Quantum Max Cut on a 4-regular graph with 12 vertices and 24 edges

On 12 qubits, hᵢⱼ = (1 − SWAPᵢⱼ)/2 projects on a singlet. Bound the top eigenvalue λ of Σ hᵢⱼ over the 24 edges 1–2, 1–3, 1–9, 1–12, 2–3, 2–4, 2–10, 3–4, 3–8, 4–5, 4–6, 5–6, 5–8, 5–10, 6–7, 6–11, 7–8, 7–11, 7–12, 8–9, 9–10, 9–12, 10–11, 11–12.

Bounds are rounded outwards (lower ones down, upper ones up). Percentages come from the printed bounds, and the share of λ that the matching achieves is rounded down.

Any state's score bounds λ from below. A maximum cut, {1,4,6,8,10,12} | {2,3,5,7,9,11}, misses 1–12, 2–3, 4–6, 7–11, and scores 20/2 as a product state. Singlets on the matching 1–3, 2–10, 4–5, 6–11, 7–8, 9–12 leave 1/4 on the other edges, and score 6 + 18/4 = 10.5.

From above, a star of d edges has Σh ≤ (d+1)/2, so the positive parts of 2⟨h⟩ − 1 form a fractional matching. Its dual, yᵢ + yⱼ ≥ 1 with y = 1/2 on every vertex, gives λ ≤ (24 + 6)/2 = 15.

Squares of Hermitian operators are nonnegative, and expand by h² = h and {hᵢⱼ, hᵢₖ} = (hᵢⱼ + hᵢₖ − hⱼₖ)/2. Images are under the 8 symmetries generated by (2 3)(7 11)(8 10), (1 4)(5 9)(6 12) and (1 6)(2 7)(3 11)(4 12)(5 9)(8 10).
  (10 − 5(h₁,₂ + h₁,₃) − 4h₁,₉ − 2h₁,₁₂)² = 100 − 47.5(h₁,₂ + h₁,₃) − 40h₁,₉ − 22h₁,₁₂ − 12.5h₂,₃ − 10(h₂,₉ + h₃,₉) − 5(h₂,₁₂ + h₃,₁₂) − 4h₉,₁₂, weight 4, 4 images
  (5 − 2(h₂,₁₀ + h₅,₁₀ + h₉,₁₀ + h₁₀,₁₁))² = 25 − 10(h₂,₁₀ + h₅,₁₀ + h₉,₁₀ + h₁₀,₁₁) − 2(h₂,₅ + h₂,₉ + h₂,₁₁ + h₅,₉ + h₅,₁₁ + h₉,₁₁), weight 28, 2 images
  (3 − 2(h₁,₂ + h₁,₃ + h₂,₃))² = 9 − 6(h₁,₂ + h₁,₃ + h₂,₃), weight 15, 4 images
  (3 − 2(h₁,₉ + h₁,₁₂ + h₉,₁₂))² = 9 − 6(h₁,₉ + h₁,₁₂ + h₉,₁₂), weight 17, 2 images
The weighted sum is ≥ 0, with constant 4×4×100 + 2×28×25 + 4×15×9 + 2×17×9 = 3846. Dropping non-edges, each coefficient of −h should reach 280:
  8 edges like 1–2: 4×47.5 + 15×6 = 280
  1–9, 4–5, 5–6, 9–12: 4×40 + 4×4 + 17×6 = 278, short by 2 each
  1–12, 4–6: 2×4×22 + 17×6 = 278, short by 2 each
  2–3, 7–11: 2×4×12.5 + 2×15×6 = 280
  2–10, 3–8, 7–8, 10–11: 28×10 = 280
  5–8, 5–10, 8–9, 9–10: 28×10 = 280
Since h ≤ 1, λ ≤ (3846 + 12)/280 < 13.7786.

Diagonalization certifies 12.8283 ≤ λ ≤ 12.8284. Measured from the lower end, the stars are 17% off and these squares 7.4%. At level k of a hierarchy, a semidefinite program finds the best sum of squares of degree-k polynomials in Paulis or swaps:
  Pauli level 1 (17 moments): λ ≤ 18.0774, 41% off
  swap level 1 (253 moments, 0.1 s): λ ≤ 13.0536, 1.8% off
  Pauli level 2 (253 moments, 0.3 s): λ ≤ 12.9244, 0.75% off

Uncertified ⟨h⟩ at swap level 1 (in brackets, the top eigenstate), for one edge of each symmetry class: 0.66 (0.68) on 1–2, 0.57 (0.55) on 1–9, 0.28 (0.19) on 1–12, 0.11 (0.03) on 2–3, 0.59 (0.56) on 2–10, 0.60 (0.62) on 5–8.

Total spin 6 scores 0. For each lower total spin S, the top eigenvalue, and its bound from swap level 1 with ⟨hS²⟩ = S(S+1)⟨h⟩ imposed:
  S = 5, irrep [11,1], dimension 12 − 1 = 11: 3.5; bound 3.580
  S = 4, irrep [10,2], dimension 66 − 12 = 54: 6.478; bound 6.836
  S = 3, irrep [9,3], dimension 220 − 66 = 154: 8.990; bound 9.379
  S = 2, irrep [8,4], dimension 495 − 220 = 275: 10.843; bound 11.238
  S = 1, irrep [7,5], dimension 792 − 495 = 297: 12.096; bound 12.473
  S = 0, irrep [6,6], dimension 924 − 792 = 132: 12.828; bound 13.053
Only S = 0 has a bound reaching λ.

By the printed squares alone, the matching achieves 10.5/13.7786 ≥ 76.2% of λ.